Two-dimensional H at 3 bohr from a hard wall, in an electric field of 0.02, odd in x: a lower bound from the local energy, built term by term

An electron moves in the xz plane at distance r from a nucleus of charge 1 fixed at the origin. An electric field of 0.02 is parallel to z. A hard wall confines it to z ≥ −3. E is the lowest level that is odd in x. In atomic units
  H = −∇²/2 + V, with V = z/50 − 1/r.
A large variational calculation gives E ≈ −0.193199 (computed). The task is to prove a lower bound without a basis set.

The configurations are |z| ≤ r with z ≥ −3. The lowest state is unique and has no nodes beyond those that its symmetry forces, so it is χ times a function of r and z, where χ = x. As ∇²χ = 0, ∇²(χf) = χΔf, where Δf = ∇²f + 2∇χ·∇f/χ. Then
  |∇r|² = 1, |∇z|² = 1, ∇r·∇z = z/r, Δr = 3/r, Δz = 0.

The local energy of φ = χ exp(−S) is
  W = Hφ/φ = V + ΔS/2 − |∇S|²/2.
For any state ψ of this form, integration by parts gives ⟨ψ|H − W|ψ⟩ = ∫|∇ψ − ψ∇φ/φ|²/2 ≥ 0, so E ≥ inf W (Barta's inequality). Here S must be finite inside the region. It may have cusps, but no kink across a line, which would add a delta function to W. W is concave in the coefficients of S, so optimizing them is a convex problem with one constraint for each configuration, and only a few constraints are active. Adding a multiple of f to S changes W at the rate Δf/2 − ∇S·∇f. It can raise the best bound by at most its coefficient times the sum of these rates, weighted by the active constraints' Lagrange multipliers. Limits are for ε → 0⁺. Where W diverges, the constraint is that its leading coefficient is not negative, and the rates are those of that coefficient. The rates use the printed coefficients. Multipliers and optimized values are only computed. The multipliers add up to 1, apart from those where W diverges, and negligible ones are left out. “Proved” means that W ≥ the bound, with its denominators cleared, was verified rigorously for all configurations by Bernstein subdivision. Proved bounds are rounded down, and the gaps and their percentages come from the bounds and E as printed.

Start with S = αr + βz + γ ln(3 + z), for which
  W = (3α − 2)/(2r) − α²/2 + z/50 − γ/(2(3 + z)²) − (β + γ/(3 + z))²/2 − αz(β + γ/(3 + z))/r.
With γ = −0.2, β = 0.11 and α = 0.68, E ≥ −0.23 is proved, which leaves a gap of 0.037 to the computed E.
At the optimum, the active constraints are:
  (1) r = 1.9, z = −1.9 (along −z): multiplier 0.39
  (2) r = 1.36, z = 1.36 (along +z): multiplier 0.38
  (3) r = 1/ε + 0.9, z = −0.9 (far away, at 90° to +z): W → −α²/2 − β²/2 − 10βγ/21 − 50γ²/441 − 50γ/441 − 9/500, multiplier 0.23
Constraint (1) lies on r = −z, where
  W = (2 − 3α)/(2z) + z/50 − γ/(2(3 + z)²) − (α − β − γ/(3 + z))²/2.

Each new term comes from a scan of simple ones, with constants sized from the variational wave function. Every candidate in turn is added, with all the coefficients roughly optimized, and one is picked by how much of the gap it closes, with a penalty for a long Δf. The other candidates shown are sampled afterwards, favouring those that gain, but leaving out any that beat it or nearly tie. Pairs of the candidates shown are tried too, though some may be skipped. A pair is kept only if it looks clearly better than those tried that include the term picked and have no tiny coefficient. The search also tries dropping a term that it added earlier, or changing any constant in it. These tries are reported only when they are adopted.

Round 1. About 50 candidates are tried for a term δf, including these:
  f = ln(10 + r² − z²), Δf = 6/(10 + r² − z²) − 4r²/(10 + r² − z²)² + 4z²/(10 + r² − z²)².
  f = z²/(3 + r²), Δf = 2/(3 + r²) − 16z²/(3 + r²)² + 8r²z²/(3 + r²)³.
  f = ln(5 + z²), Δf = 2/(5 + z²) − 4z²/(5 + z²)².
  f = ln(2 + r² − z²), Δf = 6/(2 + r² − z²) − 4r²/(2 + r² − z²)² + 4z²/(2 + r² − z²)².
With all the coefficients optimized again:
  f | rates at (1), (2), (3) | weighted sum | best δ | bound
  ln(10 + r² − z²) | 0.3, 0.3, 0 | 0.23 | 0.073 | −0.216
  z²/(3 + r²) | −0.53, −0.56, 0 | −0.42 | −0.10 | −0.211
  ln(5 + z²) | −0.31, −0.23, 0.13 | −0.18 | −0.11 | −0.220
  ln(2 + r² − z²) | 1.5, 1.5, 0 | 1.2 | 0.030 | −0.217
Keep z²/(3 + r²), so that S = αr + βz + γ ln(3 + z) + δz²/(3 + r²).
With δ = −0.1, γ = −0.47, β = 0.18 and α = 0.683, E ≥ −0.2111 is proved, which leaves a gap of 0.018.
At the optimum, the active constraints are:
  (1) r = 1.86, z = 0.34 (at 79° to +z): multiplier 0.7
  (2) r = 2.1, z = −2.1 (along −z): multiplier 0.16
  (3) r = 3.3, z = 1.5 (at 63° to +z): multiplier 0.14

Round 2. About 50 candidates are tried for a term ηf, including these:
  f = r²/(1 + r), Δf = 8/(1 + r) − 7r/(1 + r)² + 2r²/(1 + r)³.
  f = ln(10 + r² − z²).
  f = ln(2 + z²), Δf = 2/(2 + z²) − 4z²/(2 + z²)².
  f = z³/(1 + r)³, Δf = 6z/(1 + r)³ − 27z³/(r(1 + r)⁴) + 12z³/(1 + r)⁵.
  f = ln(1 + r), Δf = 3/(r(1 + r)) − 1/(1 + r)².
  f = 1/(2 + r − z), Δf = −3/(r(2 + r − z)²) + 4/(2 + r − z)³ − 4z/(r(2 + r − z)³).
  f = z³/(1 + r)², Δf = 6z/(1 + r)² − 18z³/(r(1 + r)³) + 6z³/(1 + r)⁴.
With all the coefficients optimized again:
  f | rates at (1), (2), (3) | weighted sum | best η | bound
  r²/(1 + r) | 0.146, −0.224, −0.234 | 0.034 | 0.020 | −0.2100
  ln(10 + r² − z²) | 0.0029, 0.3, −0.083 | 0.038 | 0.059 | −0.2089
  ln(2 + z²) | 0.37, −0.72, −0.27 | 0.11 | 0.010 | −0.2100
  z³/(1 + r)³ | 0.040, 0.38, 0.020 | 0.092 | 0.038 | −0.2085
  ln(1 + r) | −0.020, −0.14, −0.088 | −0.049 | −0.016 | −0.2101
  1/(2 + r − z) | 0.016, 0.050, 0.012 | 0.021 | 0.054 | −0.2098
  z³/(1 + r)² | 0.11, 1.1, 0.084 | 0.26 | 0.0087 | −0.2093
Keep z³/(1 + r)³, so that S = αr + βz + γ ln(3 + z) + δz²/(3 + r²) + ηz³/(1 + r)³.
With η = 0.04, δ = −0.09, γ = −0.46, β = 0.17 and α = 0.683, E ≥ −0.2092 is proved, which leaves a gap of 0.016.
At the optimum, the active constraints are:
  (1) r = 1.7, z = −0.1 (at 93° to +z): multiplier 0.65
  (2) r = 3.6, z = 3.6 (along +z): multiplier 0.18
  (3) r = 2.1, z = −2.1 (along −z): multiplier 0.12
  (4) r = 1/ε, z = 0 (far away, at 90° to +z): W → −α²/2 − β²/2 − βγ/3 − γ²/18 − γ/18, multiplier 0.05
Constraint (2) lies on r = z, where
  W = (3α − 2)/(2z) + z/50 + 3ηz/(1 + z)³ − 27ηz²/(2(1 + z)⁴) + 6ηz³/(1 + z)⁵ − γ/(2(3 + z)²) + δ/(3 + z²) − 8δz²/(3 + z²)² + 4δz⁴/(3 + z²)³ − (α + β + 3ηz²/(1 + z)³ − 3ηz³/(1 + z)⁴ + γ/(3 + z) + 2δz/(3 + z²) − 2δz³/(3 + z²)²)²/2.

Round 3. About 50 candidates are tried for a term ζf, including these:
  f = r² − z², Δf = 6. It makes ε²W → −2ζ² at r = 1/ε, z = 0, so ζ = 0.
  f = z²/r, Δf = 2/r − 5z²/r³.
  f = ln(0.5 + z²), Δf = 2/(0.5 + z²) − 4z²/(0.5 + z²)².
  f = ln(10 + r² − z²).
  f = z³/r², Δf = 6z/r² − 12z³/r⁴.
With all the coefficients optimized again:
  f | rates at (1), (2), (3), (4) | weighted sum | best ζ | bound
  z²/r | 0.58, −1.2, −1.7, 0 | −0.043 | −0.027 | −0.2079
  ln(0.5 + z²) | 1.9, −0.49, −1.0, 2 | 1.1 | 0.0027 | −0.2072
  ln(10 + r² − z²) | 0.019, 0.3, 0.3, 0 | 0.10 | 0.057 | −0.2054
  z³/r² | −0.10, −1.6, 2.4, 0 | −0.065 | −0.0072 | −0.2081
Keep ln(10 + r² − z²), so that S = αr + βz + γ ln(3 + z) + δz²/(3 + r²) + ηz³/(1 + r)³ + ζ ln(10 + r² − z²).
With ζ = 0.06, η = 0.06, δ = −0.08, γ = −0.54, β = 0.189 and α = 0.668, E ≥ −0.206 is proved, which leaves a gap of 0.013.

So far, S = 0.668r + 0.189z − 0.54 ln(3 + z) − 0.08z²/(3 + r²) + 0.06z³/(1 + r)³ + 0.06 ln(10 + r² − z²)
gives E ≥ −0.206. The gap is 35% of the first one. Optimized, all the terms give −0.2054, and leaving out one that was added earlier would give:
  without z²/(3 + r²): −0.214
  without z³/(1 + r)³: −0.2089

The search went further. Those steps are left out, as each gained little or was not proved, but they did lead to a better bound. The best one proved is E ≥ −0.2042, which leaves a gap of 0.011, and comes from
  S = 0.669r + 0.239z − 0.74 ln(3 + z) + 0.06z³/(1 + r)³ + 0.35 ln(10 + r² − z²) − 0.3 ln(10 + r²).